Quantum free energy of scalar vibrations on a three-dimensional net with coordination 3, 4, 5 and 6 at T = 1/2

The infinite net has sites A to E in each cell (r₁,r₂,r₃). The bonds are A–B(0,−1,0), A–C, A–C(0,0,−1), B–D, B–D(1,0,0), B–D(0,0,−1), C–E, C–E(0,0,−1), D–E, D–E(−1,0,0), D–E(−1,0,−1) and their translates, where a bare letter means cell 0. Each site has one displacement u, with mass 1. Bonds have energy ½κ(u − u′)², with κ = 1 on every bond. With ħ and Boltzmann's constant 1, bound W, the excess of the quantum over the classical free energy per mode.

Bounds are rounded outwards (lower ones down, upper ones up), and the gaps between them come from the printed numbers.

W is the mean of g = T ln(sinh y/y), y = √x, over the eigenvalues x = ω² of D, the matrix of force constants. As a sum of T ln(1 + x/ν²) over Matsubara frequencies ν, g(x) has derivatives of alternating sign. The absolute entries of D map the site weights (1, 2, 1, 3, 2) to (7, 18, 10, 30, 21), at most 21/2 times as much, so x ≤ 21/2.

Summing the squares in a row of Dᵏ gives the diagonal of D²ᵏ.
At A, D²: 3² + 3×1² = 12; D⁴: 12² + 3×7² + 2² + 7×1² = 302.
At B, D²: 4² + 4×1² = 20; D⁴: 20² + 3×10² + 7² + 3×2² + 11×1² = 772.
At C, D²: 4² + 4×1² = 20; D⁴: 20² + 2×9² + 2×7² + 3×2² + 6×1² = 678.
At D, D²: 6² + 6×1² = 42; D⁴: 42² + 3×11² + 3×10² + 7×2² + 7×1² = 2462.
At E, D²: 5² + 5×1² = 30; D⁴: 30² + 3×11² + 2×9² + 6×2² + 9×1² = 1458.

For k = 0, 1, …, the moments mₖ = ⟨xᵏ⟩ begin 1, 22/5, 124/5, 802/5, 5672/5, 42712/5, 336718/5, 2747256/5. The means of (21/2 − x)xᵏ begin 61/10, 107/5, 100, 2749/5, 16844/5, 111758/5.

A Gauss, Radau or Lobatto rule replaces the spectrum by a few weighted nodes with the same moments up to order K, fixing none, one or both ends of x's range as nodes. The others are the roots of a polynomial that is orthogonal under the weight which vanishes at those ends. The rule integrates a Hermite interpolant of g, whose remainder has one sign, so rules with a node at 0 give lower bounds and the others upper bounds.
K = 1: Lobatto gives (61/105) g(0) + (44/105) g(21/2), so W ≥ 0.287.
   Gauss gives g(22/5), so W ≤ 0.325.
K = 2: Radau gives (34/155) g(0) + (121/155) g(62/11), so W ≥ 0.3152.
   Radau gives 0.8725 g(214/61) + (544/4265) g(21/2) ≈ 0.2305 + 0.0874, so W ≤ 0.3179.
K = 3: Lobatto gives (181/1250) g(0) + 0.78591 g(500/107) + (432/6235) g(21/2) ≈ 0 + 0.26890 + 0.04746, so W ≥ 0.31636.
   Gauss, from the roots of 68x² − 641x + 1134, gives 0.566552 g(2.35992) + 0.433448 g(7.06656) ≈ 0.103771 + 0.212941, so W ≤ 0.31672.
K = 4: Radau, from the roots of 567x² − 6334x + 15031, gives 0.08137 g(0) + 0.628132 g(3.42024) + 0.2905027 g(7.750840) ≈ 0 + 0.162159 + 0.154425, so W ≥ 0.316584.
   Radau, from the roots of 7602x² − 60689x + 88286, gives 0.437820 g(1.91325) + 0.528345 g(6.07004) + 0.033835 g(21/2) ≈ 0.065827 + 0.227623 + 0.023177, so W ≤ 0.316627.
K = 5: Lobatto, from the roots of 44143x² − 427808x + 864999, gives 0.058982 g(0) + 0.530940 g(2.87454) + 0.388807 g(6.81687) + 0.0212706 g(21/2) ≈ 0 + 0.116832 + 0.185199 + 0.014570, so W ≥ 0.316601.
   Gauss, from the roots of 6115x³ − 89066x² + 357752x − 346118, gives 0.293140 g(1.42137) + 0.533809 g(4.73668) + 0.1730507 g(8.407121) ≈ 0.0332109 + 0.1848638 + 0.0985335, so W ≤ 0.316609.

Gaps are relative to the last row's midpoint, W ≈ 0.317.
K | W ≥ | W ≤ | gap/W
6 | 0.31660576 | 0.31660659 | 0.00026%
7 | 0.31660610 | 0.31660624 | 4.4×10⁻⁵%
These rules and 16 exact moments took 0.1 s. The Wigner–Kirkwood series begins 11/30 − 31/450 + 401/14175 − 709/47250 ≈ 0.3111. Over a range of T, K = 7 gives:
T | W ≥ | W ≤
2 | 0.090617 | 0.090618
1 | 0.175504 | 0.175505
1/2 | 0.316606 | 0.316607
1/4 | 0.496447 | 0.496482
1/8 | 0.66423 | 0.66477

Doubling the mass of every A changes the moments to 1, 41/10, 457/20, 5921/40, 84209/80, …, and K = 7 then gives 0.29554310 ≤ W′ ≤ 0.29554325. The reduced isotopic partition-function ratio r per A has ln r = 5(W − W′)/T, so 0.2106285 ≤ ln r ≤ 0.2106314, where Bigeleisen and Mayer's first-order formula gives 0.250.